Sums of squares for the gap of a 6-state chain with a matrix-product ground state

On an infinite chain with the states |0⟩, |1⟩, |2⟩, |3⟩, |4⟩, |5⟩, Ω has amplitudes ⋯A(s₁)A(s₂)⋯, where
A(0) = [[0,0,1], [0,0,0], [0,0,0]]
A(1) = [[2,0,0], [0,1,0], [0,0,1]]
A(2) = [[0,0,0], [0,0,0], [1,0,0]]
A(3) = [[1,0,0], [0,−2,0], [0,0,−3]]
A(4) = [[0,1,0], [0,0,1], [0,0,0]]
A(5) = [[0,0,0], [1,0,0], [0,−2,0]]
In H = Σhᵢ, each h projects 2 adjacent sites on the kernel of their density matrix in Ω. Bound the bulk gap Δ.

All bounds are rounded outwards (lower ones down, upper ones up). The percentage width comes from the printed bounds, as does the factor after “at least”, which is rounded down.

The entries of A(s₁)A(s₂) give the 2-site states that occur in Ω:
(1,1): |02⟩ + 4|11⟩ + 2|13⟩ + 2|31⟩ + |33⟩ + |45⟩
(1,2): −2|05⟩ + 2|14⟩ + |34⟩ + |41⟩ − 2|43⟩
(1,3): |01⟩ − 3|03⟩ + 2|10⟩ + |30⟩ + |44⟩
(2,1): |15⟩ − 2|35⟩ + |42⟩ + 2|51⟩ + |53⟩
(2,2): |11⟩ − 2|13⟩ − 2|31⟩ + 4|33⟩ − 2|45⟩ + |54⟩
(2,3): |14⟩ − 2|34⟩ + |41⟩ − 3|43⟩ + |50⟩
(3,1): |12⟩ + 2|21⟩ + |23⟩ − 3|32⟩ − 2|55⟩
(3,2): −2|15⟩ + |24⟩ + 6|35⟩ − 2|51⟩ + 4|53⟩
(3,3): |11⟩ − 3|13⟩ + |20⟩ − 3|31⟩ + 9|33⟩ − 2|54⟩
They span 9 of 36 dimensions. Products of length 2 span all 3×3 matrices and 3 sites have exactly 9 zero-energy states. So on any longer stretch those differ only by their end indices, and Ω is the infinite chain's only one. The range of h, split into the parts P that it does not mix, is the orthogonal complement, spanned by these vectors:
P₁: |00⟩; |04⟩; |22⟩; |25⟩; |40⟩; |52⟩
P₂: |01⟩ − |30⟩; |01⟩ − |44⟩; |01⟩ + |03⟩ + |10⟩; |10⟩ − |30⟩ − |44⟩
P₃: |13⟩ − |31⟩; |02⟩ + |11⟩ − |13⟩ − |31⟩ − |33⟩ − |54⟩; |13⟩ − |20⟩ − 2|45⟩ − 2|54⟩; |02⟩ − |13⟩ − 3|20⟩ + |45⟩; 4|02⟩ − 2|11⟩ + |13⟩ − |20⟩ + |31⟩ + |33⟩ − |45⟩
P₄: |05⟩ + |14⟩ − |50⟩; |05⟩ + |34⟩ − |41⟩ − |43⟩; |05⟩ + |34⟩ + |41⟩ + |50⟩; |05⟩ − |14⟩ + |34⟩ + |41⟩ − |43⟩ − |50⟩
P₅: |12⟩ − |23⟩; |21⟩ + |55⟩; |12⟩ − |21⟩ + |23⟩; |12⟩ + |21⟩ + |32⟩
P₆: |15⟩ + |42⟩ − |51⟩; |35⟩ + |42⟩ + |51⟩ − |53⟩; |15⟩ + 2|24⟩ − |42⟩; |15⟩ − 2|24⟩ + |35⟩ − |42⟩ + |51⟩

The transfer map E(X) = ΣA(s)XA(s)ᵀ is [[5,1,1], [1,5,1], [1,4,10]] on X₁₁,X₂₂,X₃₃, [[0,1], [−2,7]] on X₁₂,X₂₃ (likewise transposed) and −1 on X₁₃ (likewise transposed). From (x + 1)²(x − 4)(x − 5)(x − 11)(x² − 7x + 2)² = 0 its top eigenvalue is λ = 11, with left eigenvector L = diag(2, 5, 7) and right R = diag(1, 1, 5). The next in modulus is 6.70, so the correlation length is 2.02.

One site has density matrix [[10,0,0,0,0,0], [0,48,0,−111,0,0], [0,0,7,0,0,0], [0,−111,0,337,0,0], [0,0,0,0,27,0], [0,0,0,0,0,33]]/462. A single mode Σₓe^(ikx)(Oₓ − ⟨O⟩)Ω is orthogonal to Ω, so Δ is at most its energy f/S, where f and S are the Fourier sums over all x of ⟨O₀†HOₓ⟩ and of the connected Cₓ = ⟨O₀†Oₓ⟩. Cₓ and S come from unrounded values. The 9 best distinct bounds from the |s⟩⟨t|, with k the best multiple of π/2 or π/3 for each O:
O | ⟨O⟩ | C₀, C₁, C₂ | f | k | S | Δ ≤
|3⟩⟨1| | −37/154 | 0.0462, 0.00977, 0.00449 | 0.0565 + 0.0000630 cos k | 0 | 0.0823 | 0.688
|3⟩⟨4| | 0 | 9/154, 73/2541, 70/3993 | 0.0249 − 0.00161 cos k | 0 | 95/462 | 0.114
|3⟩⟨5| | 0 | 1/14, 79/2541, 0.0188 | 0.0390 − 0.00499 cos k | 0 | 349/1518 | 0.148
|4⟩⟨1| | 0 | 8/77, 29/5082, 0.00331 | 0.11164 − 0.034280 cos k | 0 | 0.13222 | 0.586
|4⟩⟨3| | 0 | 337/462, 73/2541, 70/3993 | 0.686 − 0.356 cos k | 0 | 135/154 | 0.377
|4⟩⟨4| | 9/154 | 0.0550, −0.00145, −0.000607 | 0.05575 − 0.02422 cos k | 0 | 0.05001 | 0.631
|5⟩⟨1| | 0 | 8/77, 19/2541, 1/231 | 0.0986 − 0.0338 cos k | 0 | 107/759 | 0.460
|5⟩⟨3| | 0 | 337/462, 79/2541, 0.0188 | 0.5885 − 0.3477 cos k | 0 | 0.8879 | 0.272
|5⟩⟨5| | 1/14 | 13/196, 29/71148, −0.000147 | 0.06505 − 0.02349 cos k | 0 | 0.06591 | 0.631
Optimizing a plane wave of one tensor B that replaces the A's on 1, 2 sites (45, 270 parameters, 0.2 s) gives Δ ≤ 0.0619, 0.0539 at k = 0.

Lower bounds. Let εₘ be the least nonzero level of m consecutive terms with open ends. Terms more than 1 apart commute, so their products are ≥ 0, and ‖h‖ ≤ 1. Squaring the block and adding its translates, as Knabe did, then gives Δ ≥ (mεₘ − 1)/(m − 1), which no length below makes positive. More flexibly, a semidefinite program makes Σᵢⱼhᵢhⱼ/(m − |i − j|) − γΣhᵢ/m + Y⊗1 − 1⊗Y ≥ 0 on the block, where Y acts on the excited states of m − 1 terms, within each class of strings that they connect. Over all translates Y cancels and only distant products are missing, so H² ≥ γH and Δ ≥ γ.
m | largest matrix | εₘ ≥ | unknowns in Y | γ | seconds
2 | 38 | 0.1746 | 61 | fails (≈ −0.36) | 0.1
3 | 196 | 0.1139 | 2678 | 0.0340 | 11

What mattered at m = 3. Each version of that inequality is limited by a worst block state (uncertified), whose products at distance 0, 1, … add up to about the best γ, in units of its energy. With Y = 0 it has 17, 53, 30% of its energy on successive terms, whereas Y forces equal shares.
version | % of its energy in the leading parts of h | products by distance | γ
Y = 0 | P₆: 44, P₃: 22, P₄: 20, P₅: 10, the rest: 4 | 1.000, −1.347, 0.066 | none
no products beyond distance 1 | P₃: 30, P₄: 21, P₆: 20, P₂: 14, the rest: 15 | 1.000, −1.166 | none
full | P₄: 39, P₆: 24, P₃: 19, P₂: 9, the rest: 9 | 1.0000, −1.0265, 0.0605 | 0.0340
The best trial state puts 3, <1, 13, 4, 15, 65% of its energy in P₁, P₂, P₃, P₄, P₅, P₆.

So 0.0340 ≤ Δ ≤ 0.0539, a width of 37% of the upper bound. The level ε₃ exceeds Δ by a factor of at least 2.1. A ring of 5 sites has gap 0.0533 (uncertified).